A waveguide of width 3 with two bulges

x | 0 | 3 | 5 | 8 | 12 | 14 | 17 | 20 | 26 | 29 | 30 | 31
ceiling | 3 | 2 | 2 | 1 | 2 | 3 | 3 | 4 | 0 | 0 | 0 | −1
floor | 0 | −1 | 0 | −1 | −2 | −3 | −2 | −2 | −4 | −3 | −2 | −4

Two hard walls run straight between these heights, and level beyond them. Bound the eigenvalues λₙ of −∇² below the continuum.

Bounds are rounded outwards (lower ones down, upper ones up), and all levels with the potential V are rounded down. Gaps and percentages come from the printed numbers, and those over 300% keep two significant digits.

The continuum's edge is π²/9 = 1.096623. A cross-section of width w costs at least V = π²/w², so the lowest level of −f″ + Vf is a lower bound. Trial states f(x) times the local transverse ground state instead see W = V + (π²(a² + ab + b²)/3 + (a − b)²/4)/w², where a and b are the floor's and ceiling's slopes. So every level of −f″ + Wf is an upper bound (Born–Huang).

x | w | a, b | Ww²
0 to 3 | 3 | −1/3, −1/3 | 10π²/9 = 10.97
3 to 5 | 3 to 2 | 1/2, 0 | 13π²/12 + 1/16 = 10.75
5 to 8 | 2 | −1/3, −1/3 | 10π²/9 = 10.97
8 to 12 | 2 to 4 | −1/4, 1/4 | 49π²/48 + 1/16 = 10.14
12 to 14 | 4 to 6 | −1/2, 1/2 | 13π²/12 + 1/4 = 10.94
14 to 17 | 6 to 5 | 1/3, 0 | 28π²/27 + 1/36 = 10.26
17 to 20 | 5 to 6 | 0, 1/3 | 28π²/27 + 1/36 = 10.26
20 to 26 | 6 to 4 | −1/3, −2/3 | 34π²/27 + 1/36 = 12.46
26 to 29 | 4 to 3 | 1/3, 0 | 28π²/27 + 1/36 = 10.26
29 to 30 | 3 to 2 | 1, 0 | 4π²/3 + 1/4 = 13.41
30 to 31 | 2 to 3 | −2, −1 | 10π²/3 + 1/4 = 33.15

At the energy edge − κ², the solution that decays on the left starts with f′/f = κ. By Sturm, a level lies lower exactly if f has a node or ends with f′/f < −κ. In unit steps, integrate with each step's least V at κ = 0.87, and with its largest W at κ = 0.81. The integration carries unrounded values.

to x | w there | least V | f′/f | largest W | f′/f
1 | 3 | 1.097 | 0.870 | 1.218 | 0.869
2 | 3 | 1.097 | 0.870 | 1.218 | 0.880
3 | 3 | 1.097 | 0.870 | 1.218 | 0.882
4 | 5/2 | 1.097 | 0.870 | 1.721 | 1.103
5 | 2 | 1.579 | 1.084 | 2.689 | 1.477
6 | 2 | 2.467 | 1.436 | 2.742 | 1.515
7 | 2 | 2.467 | 1.457 | 2.742 | 1.517
8 | 2 | 2.467 | 1.459 | 2.742 | 1.517
9 | 5/2 | 1.579 | 1.146 | 2.534 | 1.451
10 | 3 | 1.097 | 0.913 | 1.622 | 1.123
11 | 7/2 | 0.806 | 0.735 | 1.126 | 0.877
12 | 4 | 0.617 | 0.591 | 0.828 | 0.686
13 | 5 | 0.395 | 0.408 | 0.684 | 0.557
14 | 6 | 0.274 | 0.241 | 0.438 | 0.356
15 | 17/3 | 0.274 | 0.139 | 0.320 | 0.168
16 | 16/3 | 0.307 | 0.093 | 0.361 | 0.073
17 | 5 | 0.347 | 0.092 | 0.411 | 0.040
18 | 16/3 | 0.347 | 0.091 | 0.411 | 0.009
19 | 17/3 | 0.307 | 0.053 | 0.361 | −0.072
20 | 6 | 0.274 | −0.013 | 0.320 | −0.214
21 | 17/3 | 0.274 | −0.081 | 0.388 | −0.342
22 | 16/3 | 0.307 | −0.124 | 0.438 | −0.524
23 | 5 | 0.347 | −0.133 | 0.498 | −0.964
24 | 14/3 | 0.395 | −0.091 | 0.572 | −11.0
25 | 13/3 | 0.453 | 0.020 | 0.663 | node
26 | 4 | 0.526 | 0.192 | 0.779 | –
27 | 11/3 | 0.617 | 0.379 | 0.763 | –
28 | 10/3 | 0.734 | 0.545 | 0.924 | –
29 | 3 | 0.888 | 0.691 | 1.140 | –
30 | 2 | 1.097 | 0.836 | 3.352 | –
31 | 3 | 1.097 | 0.864 | 8.287 | –

The first ends above −0.87 with no node, so no level is below 0.3397. The second has a node, so λ₁ ≤ 0.4406. These and finer steps give these levels, where with V only the first is a bound:

step | levels with V | with W
1 | 0.3503, 0.4671, 0.6401, 0.8275, 1.0150 | 0.4343, 0.5946, 0.8000, 1.0109
1/4 | 0.3666, 0.4897, 0.6694, 0.8684, 1.0725 | 0.4126, 0.5614, 0.7593, 0.9585
1/32 | 0.3717, 0.4970, 0.6786, 0.8809, 1.08882 | 0.4067, 0.5528, 0.7484, 0.9444

Cutting off a lead 1.5 widths down with a Robin wall of coefficient κ leaves a tail that costs at least its threshold minus κ². So λₙ is at least the smaller of that and the cut region's n-th level, which finite elements bound by Lehmann–Goerisch. The same functions, with tails that decay at the rate κ, give upper bounds. Binding is the edge minus the upper bound.

n | κ | lower | upper | binding/edge | gap/binding
1 | 0.8364 | 0.396763 | 0.396764 | 63.8% | 0.00014%
2 | 0.7466 | 0.539098 | 0.539099 | 50.8% | 0.00018%
3 | 0.6143 | 0.719124 | 0.719125 | 34.4% | 0.00026%
4 | 0.4392 | 0.903669 | 0.903671 | 17.6% | 0.0010%
5 | 0.0465 | 1.094454 | 1.094457 | 0.20% | 0.14%

Neumann cuts at x = 0 and 31 leave level 6 at or above 1.290, so exactly five levels lie below the edge. Of the binding energies of the first five, in steps of 1/32, V gives 104%, 108%, 111%, 112% and 360%, and W gives 99%, 98%, 92%, 79% and nothing.